Building the Kantorovich potential of seven electrons on 8 sites of a simple cubic lattice

A finite lattice model has seven electrons, at most two per site. The sites are A (1,1,0), B (0,0,1), C (0,1,1), D (1,1,1), E (0,2,1), F (0,1,2), G (1,1,2), H (1,1,3). The softened Coulomb pair energy 120/√(r² + 2) is rounded to w = 69, 60, 54, 49, 45, 42, 36 at squared distances r² = 1, 2, 3, 4, 5, 6, 9. A pair on one site has w = 85. The mean occupations are ρ = A 0.6, B 0.8, C 1.15, D 1.15, E 0.8, F 1.05, G 1.05, H 0.4. A plan is a mixture of configurations (lists of occupied sites) with these means, and V is the least mean repulsion of any plan. No quantum state with these occupations has less.

The pair energies are
   A  B  C  D  E  F  G  H
A 85 54 60 69 54 45 49 36
B    85 69 60 49 60 54 42
C       85 69 69 69 60 45
D          85 60 60 69 49
E             85 60 54 42
F                85 69 60
G                   85 69
H                      85

Given any potential u on the sites, call a configuration's repulsion minus its sum of u its net energy. If c is the lowest of the 1016 net energies, averaging gives V ≥ c + Σ u_i ρ_i. Start from the Hartree potential Σ_j w_ij ρ_j, rounded: u = A 399, B 424, C 477, D 470, E 424, F 457, G 453, H 366. The lowest are ABCDEFG, BCDDEFH, with c = 1262 − 399 − 424 − 477 − 470 − 424 − 457 − 453 = −1842, so V ≥ −1842 + 3108.75 = 1266.75.

If every lowest configuration has at most k electrons in a set S, but ρ(S) > k, raising u on S by δ gains δ(ρ(S) − k), until a fuller configuration ties. Each step scans many sets for an S with a large gain. It lists the configurations that are lowest, then one that ties with them soonest and its present net energy.
1. S = ABCDFGH has ρ = 6.2 but gets 6 from ABCDEFG, BCDDEFH. ABCDFFG has 7 there, at 1304 − 399 − 424 − 477 − 470 − 457 − 457 − 453 = −1833, so δ = 9. Now u = (408, 433, 486, 479, 424, 466, 462, 375), c = −1896, V ≥ 1268.55.
2. S = EFGH has ρ = 3.3 but gets 3 from ABCDEFG, ABCDFFG, ACCDFGH, BCDDEFH. ABCEFGG has 4 there, at 1246 − 408 − 433 − 486 − 424 − 466 − 462 − 462 = −1895, so δ = 1. Now u = (408, 433, 486, 479, 425, 467, 463, 376), c = −1899, V ≥ 1268.85.
3. S = DG has ρ = 2.2 but gets 2 from ABCDEFG, ABCDFFG, ABCEFGG, ACCDFGH, BCDDEFH. ACCDFGG has 3 there, at 1354 − 408 − 486 − 486 − 479 − 467 − 463 − 463 = −1898, so δ = 1. Now u = (408, 433, 486, 480, 425, 467, 464, 376), c = −1901, V ≥ 1269.05.
4. S = ADEFGH has ρ = 5.05 but gets 5 from ABCDEFG, ABCDFFG, ABCEFGG, ACCDFGG, ACCDFGH, BCDDEFG, BCDDEFH. ABDEFFG has 6 there, at 1245 − 408 − 433 − 480 − 425 − 467 − 467 − 464 = −1899, so δ = 2. Now u = (410, 433, 486, 482, 427, 469, 466, 378), c = −1911, V ≥ 1269.15.

The lowest configurations can now be mixed into ρ, and such a plan attains the bound:
probability | configuration | repulsion | sum of u
0.4 | BCDDEFH | 1246 | 3157
0.25 | ABCEFGG | 1246 | 3157
0.2 | ACCDFGG | 1354 | 3265
0.1 | ABCDEFG | 1262 | 3173
0.05 | ABDEFFG | 1245 | 3156
Hence V = 0.4·1246 + 0.25·1246 + 0.2·1354 + 0.1·1262 + 0.05·1245 = 1269.15, which is 285.59 below the mean field, ½Σ_ij w_ij ρ_i ρ_j ≈ 1554.74. Relative to that 285.59, the gap was 0.84% initially, 0.21% after step 1, 0.11% after step 2 and 0.035% after step 3.